Temple's bound for He₂H₆⁹⁺ as an eclipsed trigonal dumbbell

Nucleus 1 (charge 2) is at (0,0,0.9); nucleus 2 (charge 2) is at (0,0,−0.9); nuclei 3–5 (charge 1) are at height z = 1.8, 0.9 from the z axis, at azimuths 0°, 120° and 240°; nuclei 6–8 (charge 1) are at height z = −1.8, 0.9 from the z axis, at azimuths 0°, 120° and 240°. They are held fixed. An electron in ℝ³, at distances r₁, …, r₈ from them, has H = −½Δ − 2/r₁ − 2/r₂ − 1/r₃ − … − 1/r₈ in atomic units. We enclose its ground energy E from a trial function's mean ⟨H⟩ and variance σ².

Bounds are rounded outwards (lower ones down, upper ones up), and gaps come from the printed numbers. Each basis's ⟨H⟩ and Eckart's numerator are rounded up, and ρ and Eckart's denominator down.

The point group D₃h makes the sites within {1,2} and {3–8} equivalent. The distances, which the sums use unrounded, are
site | to 1 | to 2 | to 3 | to 4 | to 5 | to 6 | to 7 | to 8 | others' charge/distance, summed | ⟨H⟩ in its 1s orbital
1 | 0 | 1.8 | 1.27 | 1.27 | 1.27 | 2.85 | 2.85 | 2.85 | 4.52 | −6.47
3 | 1.27 | 2.85 | 0 | 1.56 | 1.56 | 3.6 | 3.92 | 3.92 | 4.34 | −4.41

The ground state has no node, so the group leaves it unchanged, and all trial functions below are invariant too. If ρ is at most the next level of that symmetry, then ⟨(H−E)(H−ρ)⟩ ≥ 0, so E ≥ ⟨H⟩ − σ²/(ρ − ⟨H⟩) once ⟨H⟩ < ρ. Birman–Schwinger with N Sturmian shells on each of the 8 sites and a bounded tail certifies these floors under the first three such levels:
N | lowest | second | third | time
2 | −11.0 | −8.22 | −6.99 | 40 ms
4 | −7.42 | −5.32 | −4.51 | 30 ms
6 | −6.84 | −4.76 | −3.95 | 50 ms
8 | −6.72 | −4.66 | −3.77 | 90 ms
12 | −6.68 | −4.63 | −3.70 | 0.4 s
17 | −6.662 | −4.624 | −3.682 | 4.2 s
So take ρ = −4.63.

As a first trial function u, add up
2e^(−0.4rᵢ²) + 10e^(−2rᵢ²) + 6e^(−12rᵢ²) for i = 1,2;
e^(−2rᵢ²) for i = 3–8.
With T = −½Δ and V = T − H, normalized u has ⟨T⟩ = 1.65, ⟨V⟩ = 8.23, ‖Tu‖² = 10.80, 2⟨Tu,Vu⟩ = 44.80 and ⟨V²⟩ = 80.81. So ⟨H⟩ is in [−6.59, −6.58] and σ² = ‖Hu‖² − ⟨H⟩² ≈ 10.80 − 44.80 + 80.81 − 43.35, from unrounded integrals, is at most 3.46, which gives E ≥ −6.59 − 3.46/1.95 ≥ −8.37.

Now give each site Gaussians with exponents 0.1×2.5ʲ, j = 0–31 for s, 1–10 for p, 1–6 for d and 2–4 for f, and keep their combinations of that symmetry; the interval integrals take 25 s. Temple uses the Ritz vector, and Lehmann's bound is Temple's maximized over the basis, which grows in j or in angular momentum, whichever gives the smaller σ². The split is the percentage of σ² within 0.06 of a site, from 0.06 to 0.6, and beyond 0.6 (uncertified).
basis | size | ⟨H⟩ | σ² ≤ | split | Temple | Lehmann | its gap/(−E)
s, j≤3 | 8 | −6.480 | 4.44 | 40/53/7 | −8.88 | −8.00 | 23%
s, j≤6 | 14 | −6.642 | 3.01 | 86/13/1 | −8.14 | −7.54 | 13%
s, j≤10 | 22 | −6.648 | 0.645 | 91/4/5 | −6.97 | −6.92 | 4.1%
s, j≤15 | 32 | −6.6483 | 0.117 | 53/20/27 | −6.707 | −6.700 | 0.78%
s, j≤20 | 42 | −6.6483 | 0.0662 | 17/36/47 | −6.682 | −6.674 | 0.39%
sp, j≤20 | 72 | −6.6526 | 0.0283 | 26/32/42 | −6.667 | −6.664 | 0.17%
spd, j≤20 | 96 | −6.65407 | 0.00689 | 89/5/6 | −6.6575 | −6.6573 | 0.049%
spd, j≤25 | 106 | −6.654072 | 0.00139 | 46/23/31 | −6.65476 | −6.65467 | 0.0090%
spdf, j≤25 | 124 | −6.654100 | 0.000736 | 85/5/10 | −6.65447 | −6.65445 | 0.0053%
spdf, j≤31 | 136 | −6.6541000 | 0.000156 | 29/26/45 | −6.654178 | −6.654166 | 0.00099%
In the last row Temple's bound is 0.000156/2.02 ≈ 7.7×10⁻⁵ under ⟨H⟩, and beats the Sturmian floor −6.662.

Raising the top exponent from 954 to 93132 divides σ² by 5.5 and lifts Temple's bound by 0.26, while the unrounded ⟨H⟩ moves by 3×10⁻⁵. A missing cusp costs variance in proportion to (charge × ψ)² at the site. The best ψ has |ψ| = 1.1 at {1,2} and |ψ| = 0.13 at {3–8}, which, counting every site, predicts shares of 99% and 1%; within 0.06 of the sites, the row s, j≤10 has 99% and 1%. In the row s, j≤6, Lehmann's vector cuts Temple's error, measured from −6.6541000, 1.7-fold although only 87% of it is the wanted state; 2% is the last row's second Ritz state, at −4.62.

Leaving out some of the 136 functions moves the two unrounded bounds as follows:
left out | ⟨H⟩ rises by | Lehmann falls by
j>10 | 2.3×10⁻⁵ | 0.21
exponents up to 0.25 | 6.3×10⁻⁶ | 2.0×10⁻⁵
p | 0.00045 | 0.0034
d | 0.00067 | 0.0032
f | 2.7×10⁻⁵ | 0.00022
those on {1,2} | 0.21 | 0.85
those on {3–8} | 0.0063 | 0.0045

The second level's floor from N = 2, −8.22, is under E itself and can't serve as ρ. With ρ = −5.32 from N = 4, Temple's last gap would be 0.00012 in place of 7.7×10⁻⁵. Ignoring symmetry, ρ couldn't exceed the first excited level, about −6.317 (uncertified), which would widen the gap at least 6.0-fold. Lehmann's method with two levels under ρ = −3.69 gives E ≥ −6.654145. Its floor for the second level of this symmetry, with the second Ritz value, puts that level in [−4.621502, −4.621425], which is [2.03259, 2.03272] above E. By Eckart's inequality, at most (⟨H⟩ − E)/(ρ − E) ≤ 4.5×10⁻⁵/2.02 ≤ 2.3×10⁻⁵ of the last Ritz vector's squared norm lies outside the true state. Altogether −6.654145 ≤ E ≤ −6.6541.